Magnetization steps of spins 1/2 on a polyhedron of 12 triangles and 6 quadrilaterals

All 14 sites have spin s = 1/2. H = Σ J Sᵢ·Sⱼ over 30 bonds:
J = 1 on the path 1–2–…–14, 1–6, 1–9, 2–4, 2–6, 2–9, 3–10, 3–11, 4–14, 5–7, 5–14, 6–9, 7–13, 8–10, 8–13, 11–13, 11–14, 12–14
Bound the lowest energy E(S) of each total spin. With M the total Sᶻ, which M are provably the ground state's in H − hM?

Bounds on E(S) are rounded outwards (lower ones down, upper ones up), and the largest ε is rounded up. Gaps, steps and percentages come from the printed numbers.

The polarized state has E(7) = 30×0.25 = 7.5. A magnon Σ uᵢS⁻ᵢ lowers this by ε if εuᵢ = Σⱼ J sⱼ(uᵢ − uⱼ). Here Σⱼ J sⱼ is 1.5 on {1,12}, 2.5 on {2,6,9,11,13,14} and 2 on {3,4,5,7,8,10}, which leads to ε(ε − 3)(ε² − 3ε + 3/2)(ε² − 4ε + 7/2)(ε² − (9/2)ε + 15/4)²(ε² − (11/2)ε + 29/4)² = 0. The largest ε is the top root of ε² − (9/2)ε + 15/4, just under 3.3957 (2-fold). Magnons are bosons whose hard cores and SᶻSᶻ repulsion (J > 0) only raise the energy, so E(7 − k) ≥ 7.5 − 3.3957k, and ε is the saturation field.

For S = 4, split H − 3M into solvable pieces, whose minima add up to a lower bound. S(A) sums the spins on the sites A. M′ is a piece's own M:
  0.5 S(2,3,4)² − 1.5M′ is least at spin 1/2: 0.5×0.75 − 1.5×(1/2) = −0.375; likewise S(3,10,11)², S(4,5,14)², S(5,6,7)², S(7,8,13)² and S(8,9,10)²
  0.5 S(1,2,6,9)² − 1.5M′ is least at spin 1: 0.5×2 − 1.5×1 = −0.5; likewise S(11,12,13,14)²
The pieces' fields total 1.5 on 1, 12; 2×1.5 = 3 on 2…11, 13, 14. The field missing on single spins costs at most 2×1.5×(1/2) = 1.5. Subtract the squares' s(s+1) terms, 9.75. The sum is −6×0.375 − 2×0.5 − 1.5 − 9.75 = −14.5, so at M = S, E(S) ≥ −14.5 + 3S.

A moment bound minimizes ⟨H⟩ requiring only ⟨O†O⟩ ≥ 0 for spin polynomials O of a given degree (at degree 3, scalars and vectors on connected sites), and that S² acts as S(S+1) in the moments used. From degree 2 it also uses two facts about a sector's lowest state: ⟨[H, Sᵢ·Sⱼ×Sₖ]⟩ = 0, and ⟨[O, [H, O]]⟩ ≥ 0 for O = Σ c Sᵢ·Sⱼ. At S = 4 the sizes are 13 (<0.1 s), 297 (0.5 s) and 1794 (4 s) moments. Certified bounds on E(S), with the pieces retuned for each S:
S | multiplets | magnons ≥ | pieces ≥ | degree 1 ≥ | degree 2 ≥ | degree 3 ≥ | trial ≤
6 | 13 | 4.104 | 4.000 | −1.869 | 3.889 | 4.104 | 4.105
5 | 77 | 0.708 | 0.500 | −4.435 | 0.518 | 0.787 | 0.818
4 | 273 | −2.688 | −2.500 | −6.499 | −2.252 | −2.056 | −1.967
3 | 637 | −6.083 | −5.500 | −8.063 | −4.362 | −4.190 | −4.006
2 | 1001 | −9.479 | −7.500 | −9.124 | −5.742 | −5.554 | −5.355
1 | 1001 | −12.875 | −7.500 | −9.675 | −6.448 | −6.237 | −6.021
0 | 429 | −16.270 | −7.500 | −9.563 | −6.709 | −6.526 | −6.443

Relative to the spectrum's width, about 7.5 + 6.443 = 13.943, the worst gaps to the trial energies are 70% for magnons (at S = 0), 15% for pieces (at S = 2), 43% for degree 1 (at S = 6), 3.1% for degree 2 (at S = 1) and 1.5% for degree 3 (at S = 1).

M = S is lowest wherever its trial energy − hS is below the lower bound − hS′ of every other spin S′. That proves these steps below saturation:
  M = 0 between h = 0 and −6.237 + 6.443 = 0.206
  M = 2 between h = −5.355 + 6.237 = 0.882 and −4.19 + 5.355 = 1.165
  M = 3 between h = −4.006 + 5.554 = 1.548 and −2.056 + 4.006 = 1.95
  M = 4 between h = −1.967 + 4.19 = 2.223 and 0.787 + 1.967 = 2.754
  M = 5 between h = 0.818 + 2.056 = 2.874 and 4.104 − 0.818 = 3.286
  M = 6 between h = 4.105 − 0.787 = 3.318 and 7.5 − 4.105 = 3.395
The widest of these, at 4/7 of the full M, spans 16% of the saturation field. The table leaves M = 1 undecided.